Bound states of a network with five attractive vertices and one lead

The wires are AB, BE, BG, CD, EG, EH, GH of length 1; AG, DF, FH of length 2; AC of length 3. A half-infinite lead starts at B. A continuous ψ has the energy ∫ψ′² + Σαψ(vertex)², with α = −1 at D, E, F, G and H; α = 0 at A and B; α = 2 at C. Count the levels λ = −κ² below the continuum, and bound them.

Bounds on λ and κ are rounded outwards (lower ones down, upper ones up), and for the supersolution κ coth κℓ is rounded down and κ/sinh κℓ up. Percentages and factors come from the printed bounds, and are rounded up.

For given vertex values, named after the vertices, the least energy is approached with ψ linear on the wires and nearly constant on the leads:

11A²/6 + 3B² + 10C²/3 + D²/2 + 2E² + 5G²/2 + 3H²/2 − 2AB − 2AC/3 − AG − 2BE − 2BG − 2CD − DF − 2EG − 2EH − FH − 2GH
= (10/3)(C − A/10 − 3D/10)² + (1/5)(D − A/2 − 5F/2)² − (5/4)(F + A/5 + 2H/5)² + (9/5)(A − 5B/9 − 5G/18 + H/18)² + (22/9)(B − 9E/22 − 23G/44 + H/44)² + (35/22)(E − 67G/70 − 43H/70)² + (33/140)(G − 263H/33)² − (458/33)H².

With two negative squares, there are exactly two negative levels.

Cutting every wire at its midpoint lowers all levels, and forcing ψ = 0 at a vertex's neighbours raises the lowest. Either way, each attractive vertex is left at the centre of a star, whose κ solves one equation.

vertex | cut star | pinned star
D | κ[tanh(κ/2) + tanh(κ)] = 1, κ ≤ 0.888 | unbound: Σ1/ℓ = 3/2 ≥ 1
E | κ[3 tanh(κ/2)] = 1, κ ≤ 0.84 | unbound: Σ1/ℓ = 3 ≥ 1
F | κ[2 tanh(κ)] = 1, κ ≤ 0.772 | unbound: Σ1/ℓ = 1 ≥ 1
G | κ[3 tanh(κ/2) + tanh(κ)] = 1, κ ≤ 0.656 | unbound: Σ1/ℓ = 7/2 ≥ 1
H | κ[2 tanh(κ/2) + tanh(κ)] = 1, κ ≤ 0.745 | unbound: Σ1/ℓ = 5/2 ≥ 1

So λ₁ ≥ −0.789. No pinned star binds, though the network does.

For given vertex values, the least energy plus κ²∫ψ² is a quadratic form. Its matrix Q has the diagonal α + κ×(leads) + Σκ coth κℓ and the off-diagonals −κ/sinh κℓ. At κ = 0.65, (κ coth κℓ, κ/sinh κℓ) is (1.137, 0.933) for ℓ = 1; (0.754, 0.383) for ℓ = 2; (0.676, 0.189) for ℓ = 3. Rounded down and applied to (10, 15, 8, 30, 30, 50, 25, 35), Q gives

A: 2.567×10 − 0.933×15 − 0.189×8 − 0.383×25 = 0.588
B: 4.061×15 − 0.933×(10 + 30 + 25) = 0.27
C: 3.813×8 − 0.189×10 − 0.933×30 = 0.624
D: 0.891×30 − 0.933×8 − 0.383×50 = 0.116
E: 2.411×30 − 0.933×(15 + 25 + 35) = 2.355
F: 0.508×50 − 0.383×(30 + 35) = 0.505
G: 3.165×25 − 0.383×10 − 0.933×(15 + 30 + 35) = 0.655
H: 2.028×35 − 0.933×(30 + 25) − 0.383×50 = 0.515

Such a positive vector with no negative row (a supersolution) makes Q positive semidefinite, so λ₁ ≥ −0.4225. In general Q has one negative pivot for each level below −κ². Take the pivots from A to H.

At κ = 0.639 they are 2.55, 3.69, 3.78, 0.648, 2.16, 0.263, 2.10, 0.0050, and at 0.638 the negative one is H's −0.0060, so −0.4084 ≤ λ₁ ≤ −0.4070.
At κ = 0.418 they are 2.16, 3.15, 3.51, 0.400, 1.87, −0.274, 1.31, 0.0048, and at 0.417 the negative ones are F's −0.28 and H's −0.011, so −0.17473 ≤ λ₂ ≤ −0.17388.

Against those upper bounds, κ² of the deepest cut stars overstates the binding energies by at most 94% and a factor of 4.1, and the supersolution, with κ set just above the numerical ground state's, overstates the first by at most 3.9%.